Sturmian bounds for H₈⁷⁺ as a piece of the triangular lattice

Nuclei 1–8, each of charge 1, are fixed in the xy plane at (0,1), (2,1), (4,1), (5,0), (5,2), (6,1), (8,1) and (10,1), with x in units of 0.4 and y in units of 0.4√3. An electron in ℝ³, at distances r₁, …, r₈ from them, has H = −½Δ − 1/r₁ − … − 1/r₈ in atomic units. We enclose its ground energy E.

Bounds are rounded outwards (lower ones down, upper ones up), and the ratios Mv/v up for E's lower bound and down for its upper one. Gaps and percentages of −E come from the printed bounds.

The point group D₂h makes the sites within {1,8}, {2,7}, {3,6} and {4,5} equivalent. The table gives the distances Rᵢⱼ, the potential of the other charges Zⱼ, and ⟨H⟩ (rounded up) in each nucleus's own 1s orbital. Distances, overlaps and matrices are shown rounded, but used unrounded.
site | to 1 | to 2 | to 3 | to 4 | to 5 | to 6 | to 7 | to 8 | Σ Zⱼ/Rᵢⱼ | 1s energy
1 | 0 | 0.8 | 1.6 | 2.12 | 2.12 | 2.4 | 3.2 | 4 | 3.80 | −3.72
2 | 0.8 | 0 | 0.8 | 1.39 | 1.39 | 1.6 | 2.4 | 3.2 | 5.30 | −4.59
3 | 1.6 | 0.8 | 0 | 0.8 | 0.8 | 0.8 | 1.6 | 2.4 | 6.67 | −5.20
4 | 2.12 | 1.39 | 0.8 | 0 | 1.39 | 0.8 | 1.39 | 2.12 | 5.61 | −4.83
Site 3 gives E ≤ −5.20, and merging all 8 units of charge gives E ≥ −32.

In the inner product of −½Δ + k²/2, k/rᵢ = Σₙ Pᵢₙ/n, where Pᵢₙ projects on the n² Sturmians of shell n about site i (hydrogen orbitals, all with exponent k). So H ≥ −k²/2 exactly when K = Σ ZᵢPᵢₙ/n is at most k (Birman–Schwinger). Past shell N, replacing 1/n by 1/(N+1) raises K and gives a lower bound on E, while replacing it by 0 gives an upper bound. As Σₙ Pᵢₙ = 1, either leaves a finite matrix.

For N = 1, K ≤ 4 + ½Σ ZᵢPᵢ₁, and that sum's nonzero eigenvalues are those of Mᵢⱼ = S(Rᵢⱼ)Zⱼ, with the overlap S(R) = (1+kR)e^(−kR). For a positive v, the top one lies between the least and greatest (Mv)ᵢ/vᵢ (Collatz–Wielandt). At k = 4.7, S(0.8) = 0.111, S(1.39) = 0.011, S(1.6) = 0.0046, S(2.12) = 0.00052 and the rest are under 0.0005. Here are M, with its columns summed over equivalent sites, and a v:
M | 1,8 | 2,7 | 3,6 | 4,5 | v | Mv/v
1 | 1.000 | 0.111 | 0.005 | 0.001 | 1 | 1.123
2 | 0.111 | 1.000 | 0.115 | 0.022 | 1 | 1.387
3 | 0.005 | 0.115 | 1.111 | 0.222 | 2 | 1.393
4 | 0.001 | 0.022 | 0.222 | 1.011 | 2 | 1.245
So K ≤ 4 + 1.393/2 ≤ 4.7, and E ≥ −11.045.
For the upper bound, K ≥ Σ ZᵢPᵢ₁. At k = 2.4, S(0.8) = 0.428, S(1.39) = 0.156, S(1.6) = 0.104, S(2.12) = 0.038, S(2.4) = 0.021, S(3.2) = 0.0040 and S(4) = 0.00072. Here are M, with its columns summed over equivalent sites, and a v:
M | 1,8 | 2,7 | 3,6 | 4,5 | v | Mv/v
1 | 1.001 | 0.432 | 0.125 | 0.076 | 1 | 3.226
2 | 0.432 | 1.021 | 0.532 | 0.311 | 3 | 2.466
3 | 0.125 | 0.532 | 1.428 | 0.856 | 5 | 2.457
4 | 0.076 | 0.311 | 0.856 | 1.156 | 4 | 2.477
So K reaches 2.457 ≥ 2.4, and E ≤ −2.88.

More shells, with k tuned, give these bounds in interval arithmetic. Only functions invariant under D₂h are needed, as the ground state is positive.
N | functions | tail 8/(N+1) | lower | upper | gap/(−E) | time
1 | 4 | 4 | −10.9 | −2.9 | 120% | 40 ms
2 | 12 | 8/3 | −7.67 | −4.60 | 46% | 20 ms
3 | 28 | 2 | −6.98 | −5.59 | 21% | 30 ms
4 | 52 | 8/5 | −6.76 | −6.11 | 9.8% | 30 ms
6 | 136 | 8/7 | −6.68 | −6.56 | 1.8% | 50 ms
8 | 280 | 8/9 | −6.658 | −6.630 | 0.42% | 80 ms
12 | 812 | 8/13 | −6.6527 | −6.6462 | 0.098% | 0.6 s
16 | 1776 | 8/17 | −6.6515 | −6.6485 | 0.045% | 2.9 s
From N = 8 to 16 the gap falls like N^−3.2. The upper bound passes site 3's −5.20 by N = 3. An uncertified Ritz calculation in 380 Gaussians gives −6.6503.

A cut only misprices the weight beyond it. Here, uncertified, are the N = 16 trial state's weights ⟨Pᵢₙ⟩ in percent, the Gaussians' ⟨1/rᵢ⟩ = −∂E/∂Zᵢ, and the same derivative of the N = 2 lower bound.
site | n=1 | 2 | 3 | 4 | 5 | 6 | 7 | n>7 | ⟨1/rᵢ⟩ | at N=2
1 | 0.4 | 2.9 | 11.2 | 24.4 | 29.3 | 18.3 | 6.9 | 6.6 | 0.519 | 0.990
2 | 7.2 | 21.3 | 34.8 | 24.6 | 7.9 | 2.1 | 0.8 | 1.3 | 0.881 | 1.18
3 | 42.9 | 40.3 | 14.0 | 1.5 | 0.7 | 0.2 | 0.1 | 0.3 | 1.59 | 1.98
4 | 21.4 | 42.5 | 29.2 | 5.0 | 0.9 | 0.3 | 0.2 | 0.5 | 1.26 | 1.55
So ⟨−½Δ⟩ ≈ −6.650 + 2×0.519 + 2×0.881 + 2×1.59 + 2×1.26 ≈ 1.9. Cutting only some sites from 12 shells to 2 drops the lower bound from −6.653 to −7.267 for {1,8} (9.2% of −E), −6.851 for {2,7} (3.0%), −6.693 for {4,5} (0.60%) and −6.672 for {3,6} (0.29%).

Changing the charge of {1,8}, at N = 12:
charge | E
0.25 | [−5.8791, −5.8750]
0.5 | [−6.1359, −6.1310]
0.75 | [−6.3937, −6.3880]
1 | [−6.6527, −6.6462]
1.25 | [−6.9133, −6.9059]
1.5 | [−7.1760, −7.1676]
E is concave in it, with slope −2⟨1/r₁⟩. So the chords from 1 to 0.25 and 1.5 prove 0.51 ≤ ⟨1/r₁⟩ ≤ 0.530.